The first electron miniband of a GaAs/AlGaAs superlattice with seven layers in 24 nm

At zero in-plane momentum, an electron's envelope u(z) has H = −(d/dz) p (d/dz) + V, with p = (38.1/m) meV nm² for a relative mass m. These model layers repeat without end:

layer | material | d (nm) | V (meV) | m
1 | Al0.3Ga0.7As | 2 | 250 | 0.092
2 | GaAs | 6 | 0 | 0.067
3 | Al0.3Ga0.7As | 2 | 250 | 0.092
4 | GaAs | 5 | 0 | 0.067
5 | Al0.1Ga0.9As | 2.5 | 85 | 0.075
6 | Al0.3Ga0.7As | 1.5 | 250 | 0.092
7 | GaAs | 5 | 0 | 0.067

Enclose miniband 1 for all Bloch vectors, in meV.

All bounds are rounded outwards (lower ones down, upper ones up). Widths, gaps and percentages come from the printed bounds.

A free (Neumann) cut lets u jump, so it can only lower the levels. A hard (Dirichlet) one forces u = 0, and can only raise them. Neither leaves any dependence on the Bloch vector. Cutting all seven interfaces leaves boxes with levels V + p(jπ/d)², from j = 0 if free and j = 1 if hard. Here p ≈ 414.13, 568.7, 414.13, 568.7, 508.0, 414.13, 568.7 and pπ²/d² ≈ 1022, 155.9, 1022, 224.5, 802.2, 1817, 224.5. Rounded outwards, the free levels start 0, 0 and the hard ones 156, 225.

Cutting through the middles of layers 1, 3 and 6 leaves three wells.

between layers | lowest free levels ≥ | lowest hard levels ≤
1 and 3 | 44.4, 191.1 | 82.0
3 and 6 | 49.6 | 75.4, 281.3
6 and 1 | 50.0 | 113.0

Sorted, these put miniband 1 in [44.4, 75.4] and miniband 2 above 49.6, which doesn't separate them.

Each level is certified by a count. A layer's solution with end values u and w gives ⟨H − E⟩ = a(u² + w²) − 2buw, where q = √(|E − V|/p), a = pq cot qd and b = pq/sin qd (hyperbolic if E < V). Adding these forms gives an exact Schur complement, a cyclic matrix in which neighbouring interfaces couple by −b (the last by +b if u is antiperiodic). So the levels below E number Σ ⌊qd/π⌋, over layers with E > V, plus that matrix's negative pivots (Wittrick–Williams).

By Floquet theory the bottom of miniband 1 is the first periodic level. At E = 47.9, with p and q unrounded in the later columns:

layer | E − V | q | qd | a | b
1 | −202.1 | 0.6986 | 1.397 | 326.9930 | 152.4095
2 | 47.9 | 0.2902 | 1.741 | −28.4299 | 167.4721
3 | −202.1 | 0.6986 | 1.397 | 326.9930 | 152.4095
4 | 47.9 | 0.2902 | 1.451 | 19.8412 | 166.2297
5 | −37.1 | 0.2702 | 0.676 | 233.2150 | 188.5270
6 | −202.1 | 0.6986 | 1.048 | 370.4370 | 231.3608
7 | 47.9 | 0.2902 | 1.451 | 19.8412 | 166.2297

From the interface before layer 1, the diagonal is 346.8342, 298.5631, 298.5631, 346.8342, 253.0562, 603.6520, 390.2782 and the corner entry −166.2297. These rounded entries have pivots 347, 232, 177, 216, 125, 320, 0.14, of the same signs as the exact ones, so the count is 0 + 0 = 0 and the bottom is above 47.9.

The top of miniband 1 is the first antiperiodic level. At E = 51.8:

layer | E − V | q | qd | a | b
1 | −198.2 | 0.6918 | 1.384 | 324.92 | 153.26
2 | 51.8 | 0.3018 | 1.811 | −42.02 | 176.70
3 | −198.2 | 0.6918 | 1.384 | 324.92 | 153.26
4 | 51.8 | 0.3018 | 1.509 | 10.61 | 171.96
5 | −33.2 | 0.2556 | 0.639 | 230.14 | 190.00
6 | −198.2 | 0.6918 | 1.038 | 368.73 | 232.13
7 | 51.8 | 0.3018 | 1.509 | 10.61 | 171.96

From the interface before layer 1, the diagonal is 335.53, 282.90, 282.90, 335.53, 240.75, 598.87, 379.34 and the corner entry 171.96. These rounded entries have pivots 336, 213, 136, 163, 59.5, −8.1, 125, of the same signs as the exact ones, so the count is 0 + 1 = 1 and the top is below 51.8.

Bisecting on the same count gives the levels for each choice of cut:

cut at | bottom ≥ | top ≤ | excess over the last row's width | time
every interface | 0 | 156 | 3931% | –
every barrier | 44.4 | 75.4 | 701% | 0.2 s
middle of layer 1 only | 46.74 | 53.98 | 87% | 88 ms on average
middle of layer 2 only | 47.60 | 57.26 | 150% | –
middle of layer 3 only | 47.7 | 58.6 | 182% | –
middle of layer 4 only | 47.05 | 55.08 | 107% | –
middle of layer 5 only | 40.4 | 53.3 | 233% | –
middle of layer 6 only | 47.62 | 51.87 | 9.8% | –
middle of layer 7 only | 47.75 | 52.02 | 10% | –
no cut | 47.90 | 51.77 | – | 70 ms

The free cut in layer 1 loses about 1.2 at the bottom. Adding γu² just after it and subtracting γu² just before it changes nothing in the uncut crystal, but makes the bound 47.57 at γ = 31, 47.90 at γ = 61 and 44.90 at γ = 120 meV nm. These γ are chosen from the uncut crystal's edge state, as about half, once and twice its p(du/dz)/u ≈ 61.3 there.

With no cut, the bottom is also at most 47.91 and the top at least 51.76, so the width lies in [3.85, 3.87]. Miniband 2 starts in [58.91, 58.92], so the gap above lies in [7.14, 7.16].